Ground state of a quantum graph with two independent loops and four Dirichlet ends

The wires are AB, AC, BH, CD, CE, CF, EG, EH, FI, HJ, IJ, IK, AO, BO, FO, JO of length 1. On each, the Hamiltonian is −d²/dx². At an end marked O, ψ = 0. At the vertices A to K, ψ is continuous and its outgoing slopes add up to zero. Bound the lowest level λ₁.

Bounds are rounded outwards (lower ones down, upper ones up), and the tabulated energies are rounded up. Gaps come from the printed bounds.

The total length is 16, and cutting CD, EG or IK would isolate a part from O, so rearrangement onto an interval with one free end gives λ₁ ≥ π²/1024 ≥ 0.00963.

The torsion function w solves −w″ = 1. Its vertex values, named after the vertices, obey Σ(own − neighbour's)/ℓ = Σℓ/2, summed over a vertex's wires, of lengths ℓ:

6A − 2B − 2C = 3
−2A + 6B − 2H = 3
−A + 4C − D − E − F = 2
−2C + 2D = 1
−2C + 6E − 2G − 2H = 3
−2C + 6F − 2I = 3
−2E + 2G = 1
−2B − 2E + 6H − 2J = 3
−2F + 6I − 2J − 2K = 3
−2H − 2I + 6J = 3
−2I + 2K = 1

So (A, B, C, D, E, F, G, H, I, J, K) = (383, 371, 604, 662, 696, 443, 754, 556, 551, 427, 609)/116.

wire | ℓ | w, with x from the first end | maximum | ∫w | ∫w²
AB | 1 | 383/116 + 23x/58 − x²/2 | 3.380 at x = 23/58 | 10/3 | 11.11
AC | 1 | 383/116 + 279x/116 − x²/2 | 151/29 at C | 4.338 | 19.12
BH | 1 | 371/116 + 243x/116 − x²/2 | 139/29 at H | 4.079 | 16.85
CD | 1 | 151/29 + x − x²/2 | 5.707 at D | 5.540 | 30.72
CE | 1 | 151/29 + 75x/58 − x²/2 | 6 at E | 5.687 | 32.39
CF | 1 | 151/29 − 103x/116 − x²/2 | 151/29 at C | 4.596 | 21.29
EG | 1 | 6 + x − x²/2 | 13/2 at G | 19/3 | 40.13
EH | 1 | 6 − 41x/58 − x²/2 | 6 at E | 5.480 | 30.15
FI | 1 | 443/116 + 83x/58 − x²/2 | 19/4 at I | 4.368 | 19.15
HJ | 1 | 139/29 − 71x/116 − x²/2 | 139/29 at H | 4.320 | 18.77
IJ | 1 | 19/4 − 33x/58 − x²/2 | 19/4 at I | 4.299 | 18.58
IK | 1 | 19/4 + x − x²/2 | 21/4 at K | 61/12 | 25.86
AO | 1 | 383/116 − 325x/116 − x²/2 | 3.302 at A | 1.734 | 3.92
BO | 1 | 371/116 − 313x/116 − x²/2 | 3.198 at B | 1.682 | 3.68
FO | 1 | 443/116 − 385x/116 − x²/2 | 3.819 at F | 1.993 | 5.19
JO | 1 | 427/116 − 369x/116 − x²/2 | 3.681 at J | 1.924 | 4.83

For a positive function, the least value of −w″/w is a lower bound (Barta), so λ₁ ≥ 1/max w ≥ 0.1538. As a trial state, w gives λ₁ ≤ ∫w/∫w² ≈ 64.79/301.7, at most 0.2148.

Grounding one more vertex (ψ = 0 there) gives a lowest level of at most λ₂. The new torsion function peaks at 4.891 for A, 84/17 for B, 3.409 for C, 4.828 for D, 15/4 for E, 4.809 for F, 71/16 for G, 3.720 for H, 36/7 for I, 4.870 for J and 29/5 for K. With C grounded it has A = 177/164, B = 285/164, D = 1/2, E = 95/41, F = 241/164, G = 231/82, H = 108/41, I = 477/164, J = 385/164, K = 559/164 and peaks at K, so Barta gives λ₂ ≥ 0.293.

With more digits, the energy of w is 64.7902/301.749 ≈ 0.21472, and its variance is 16/301.749 − 0.21472² ≈ 0.00692. Temple's bound is 0.21472 − 0.00692/(0.293 − 0.21472), so λ₁ ≥ 0.1263, no better than Barta's 0.1538. Each further step solves −v″ = w and replaces w by v. The table gives its energy and variance, and Temple's bound both with λ₂ ≥ 0.293 and with λ₂ ≥ 0.599, which an exact count of levels proves.

step | upper | variance | lower, with 0.293 | with 0.599 | smaller gap/upper | time so far
1 | 0.2148 | 0.00692 | 0.1263 | 0.1967 | 8.4% | <1 ms
2 | 0.211927 | 8.41×10⁻⁵ | 0.21088 | 0.21170 | 0.11% | 3 ms
3 | 0.2118204 | 4.5×10⁻⁶ | 0.211764 | 0.211808 | 0.0059% | 5 ms
4 | 0.211812169 | 4.14×10⁻⁷ | 0.2118070 | 0.2118110 | 0.00055% | 7 ms